Blume–Capel model on the square-kagome lattice, with J₁, J₂, J₄ and D

The infinite square-kagome lattice has sites (−1,−1), (1,−1), (−1,1), (1,1) of type A and (3,0), (0,3) of type B, repeated with periods (6,0) and (0,6), with metric R² = x² + y². Each site has a spin S = 0 or ±1, and H = Σ J SᵢSⱼ + Σ D Sᵢ², counting each pair once, with couplings labelled by symmetry class.

class | R² | example | pairs per site
1 | 4 | (−1,1) to (1,1), A–A | 2/3
2 | 5 | (1,1) to (3,0), A–B | 4/3
4 | 16 | (1,1) to (5,1), A–A | 2/3

Bound the ground-state energy per site, E₀, for (J₁, J₂, J₄, D) = (10, 9, −1, 8), (−12, −8, 7, 10), (3, 1, 1, 1) and (−3, 3, 1, 1).

With spatial averages Q = ⟨S²⟩ and C = ⟨SᵢSⱼ⟩, the energy per site is E = (2/3)J₁C₁ + (4/3)J₂C₂ + (2/3)J₄C₄ + (2/3)DQ_A + (1/3)DQ_B. An inequality that holds in every state of a small cluster can be averaged over all the cluster's symmetry images. That makes it a linear constraint on these moments in any configuration, periodic or not. Below, a, b, c, … are the values on a cluster's sites, in order, and brackets give the classes of their pairs. Each step adds a constraint that the last optimum violates, and minimizes E again. The steps were picked from a wider search, with the final certificate known.

For (10, 9, −1, 8), E = (16/3)Q_A + (8/3)Q_B + (20/3)C₁ + 12C₂ − (2/3)C₄. Term by term, E ≥ −58/3 at the moments (Q_A, Q_B, C₁, C₂, C₄) = (0, 0, −1, −1, 1).
On the pair a (1,1), b (5,1) [types AA; in class 4], the integer N = a−b has ⟨N⟩ = 0 and ⟨N²⟩ = 2Q_A − 2C₄, so N(N−1) ≥ 0 gives L₁ = Q_A − C₄ ≥ 0. It was −1 at the last optimum; now linear programming gives E ≥ −56/3 at (0, 0, −1, −1, 0).
On (−1,1), (1,1) [types AA; in class 1], a² + b² + 2ab ≥ 0 in all 3² states, so L₂ = Q_A + C₁ ≥ 0. It was −1; now E ≥ −14 at (1, 0, −1, −1, 1).
On (3,0), (1,1) [types BA; in class 2], a² + ab ≥ 0 in all 3² states, so L₃ = Q_B + C₂ ≥ 0. It was −1; now E ≥ −34/3 at (1, 1, −1, −1, 1).
On the triangle a (1,−1), b (3,0), c (1,1) [types ABA; ac in class 1; ab, bc in 2], a² + 2b² + c² + 3ab + 2ac + 3bc ≥ 0 in all 3³ states, so L₄ = Q_A + Q_B + C₁ + 3C₂ ≥ 0. It was −2; now E ≥ −10/3 at (1, 1, −1, −1/3, 1).
On the sites of L₄, ab + ac + bc ≥ −1 in all 3³ states, so L₅ = 1 + C₁ + 2C₂ ≥ 0. It was −2/3; now E ≥ −2 at (1/3, 1, −1/3, −1/3, 1/3).
The certificate is E + 2 = (2/3)L₁ + 2L₂ + (8/3)L₄ + 2L₅, in which no term is negative. From above, a search of periodic cells suggests S = −1 where x + y ≡ 0 mod 4; S = +1 for 2; otherwise S = 0 (12-site cell). Per cell SᵢSⱼ sums to −8 over 8, 0 over 16 and 8 over 8 pairs, and the moments are (1, 0, −1, 0, 1), so E₀ = −2.
Relative to the ordering energy (a uniformly random configuration’s energy minus this one’s), 16/3 + 2 = 22/3, the gap went 236%, 227%, 164%, 127%, 18%, 0, and dropping one constraint reopens it to 6.1% (L₁), 27% (L₂), 36% (L₄) or 18% (L₅). The simpler choice of S = −1 where x + y ≡ 0 mod 6; S = +1 for 2, 4; otherwise S = 0 (6-site cell) has moments (1, 0, −1, 0, −1), so the certificate's nonzero term is L₁ = 2, and it lies (2/3)·2 = 4/3 above the lower bound.

For (−12, −8, 7, 10), E = (20/3)Q_A + (10/3)Q_B − 8C₁ − (32/3)C₂ + (14/3)C₄. With L₁ to L₅, E ≥ −70/3 at (0, 0, 1, 1, −1).
On the sites of L₂, (b−a)(b−a−1) ≥ 0 gives L₆ = Q_A − C₁ ≥ 0. It was −1; now E ≥ −50/3 at (1, 0, 1, 1, −1).
On the sites of L₃, a² − ab ≥ 0 in all 3² states, so L₇ = Q_B − C₂ ≥ 0. It was −1; now E ≥ −40/3 at (1, 1, 1, 1, −1).
On (3,0), (1,1), (5,1) [types BAA; ab, ac in 2; bc in 4], −ab − ac + bc ≥ −1 in all 3³ states, so L₈ = 1 − 2C₂ + C₄ ≥ 0. It was −2; now E ≥ −6 at (1, 0, 1, 0, −1).
The certificate is E + 6 = (20/3)L₆ + (4/3)L₇ + (14/3)L₈ + 2Q_B + (4/3)(1 − C₁). Take S = −1 where x + y ≡ 0, 2, 10 mod 12; S = +1 for 4, 6, 8; otherwise S = 0 (12-site cell). Per cell SᵢSⱼ sums to 8 over 8, 0 over 16 and −8 over 8 pairs, which matches the optimum, so E₀ = −6.
Relative to the ordering energy, 20/3 + 6 = 38/3, the gap went 137%, 84%, 58%, 0, and dropping one constraint reopens it to 53% (L₆), 11% (L₇) or 58% (L₈). For general couplings the multipliers are 2D/3 on L₆, (−4J₂ − 4J₄)/3 on L₇, 2J₄/3 on L₈, (4J₂ + 4J₄ + D)/3 on Q_B and (−2J₁ − 2D)/3 on (1 − C₁). Varying J₂ alone, the proof holds for −19/2 ≤ J₂ ≤ −7. Below −19/2 the structure is beaten by S = +1 everywhere, with moments (1, 1, 1, 1, 1).

For (3, 1, 1, 1), E = (2/3)Q_A + (1/3)Q_B + 2C₁ + (4/3)C₂ + (2/3)C₄. With L₁ to L₈, E ≥ −2 at (1, 0, −1, 0, −1).
The certificate is E + 2 = (1/3)L₂ + (1/3)L₄ + (1/6)L₅ + (7/6)(1 + C₁) + (2/3)(1 + C₄). Take S = −1 where x + y ≡ 0 mod 6; S = +1 for 2, 4; otherwise S = 0 (6-site cell). Per cell SᵢSⱼ sums to −4 over 4, 0 over 8 and −4 over 4 pairs, which matches the optimum, so E₀ = −2.
Relative to the ordering energy, 2/3 + 2 = 8/3, dropping one constraint reopens the gap to 13% (L₂) or 4.2% (L₅). Dropping just L₄ costs nothing. As C₂ = (1/2)L₅ − (1/2)(1 + C₁), any configuration within ε of E₀ has −(3/7)ε ≤ C₂ ≤ 3ε.

For (−3, 3, 1, 1), E = (2/3)Q_A + (1/3)Q_B − 2C₁ + 4C₂ + (2/3)C₄. With L₁ to L₈, E ≥ −17/3 at (1, 1, 1, −1, −1).
On the sites of L₈, ab + ac + bc ≥ −1 in all 3³ states, so L₉ = 1 + 2C₂ + C₄ ≥ 0. It was −2; now E ≥ −13/3 at (1, 1, 1, −1, 1).
The certificate is E + 13/3 = (2/3)L₁ + (1/3)L₃ + (4/3)L₉ + 2(1 − C₁) + (1 + C₂). Take S = +1 on type A and S = −1 on type B. Per cell SᵢSⱼ sums to 4 over 4, −8 over 8 and 4 over 4 pairs, which matches the optimum, so E₀ = −13/3.
Relative to the ordering energy, 2/3 + 13/3 = 5, the gap went 27%, 0, and dropping one constraint reopens it to 27% (L₉). Dropping just L₁ or L₃ costs nothing. For general couplings the multipliers are 2D/3 on L₁, D/3 on L₃, (2J₄ + 2D)/3 on L₉, −2J₁/3 on (1 − C₁) and (4J₂ − 4J₄ − 5D)/3 on (1 + C₂). Varying J₄ alone, the proof holds for −1 ≤ J₄ ≤ 7/4.

The searches whose results were kept took 0.2 s.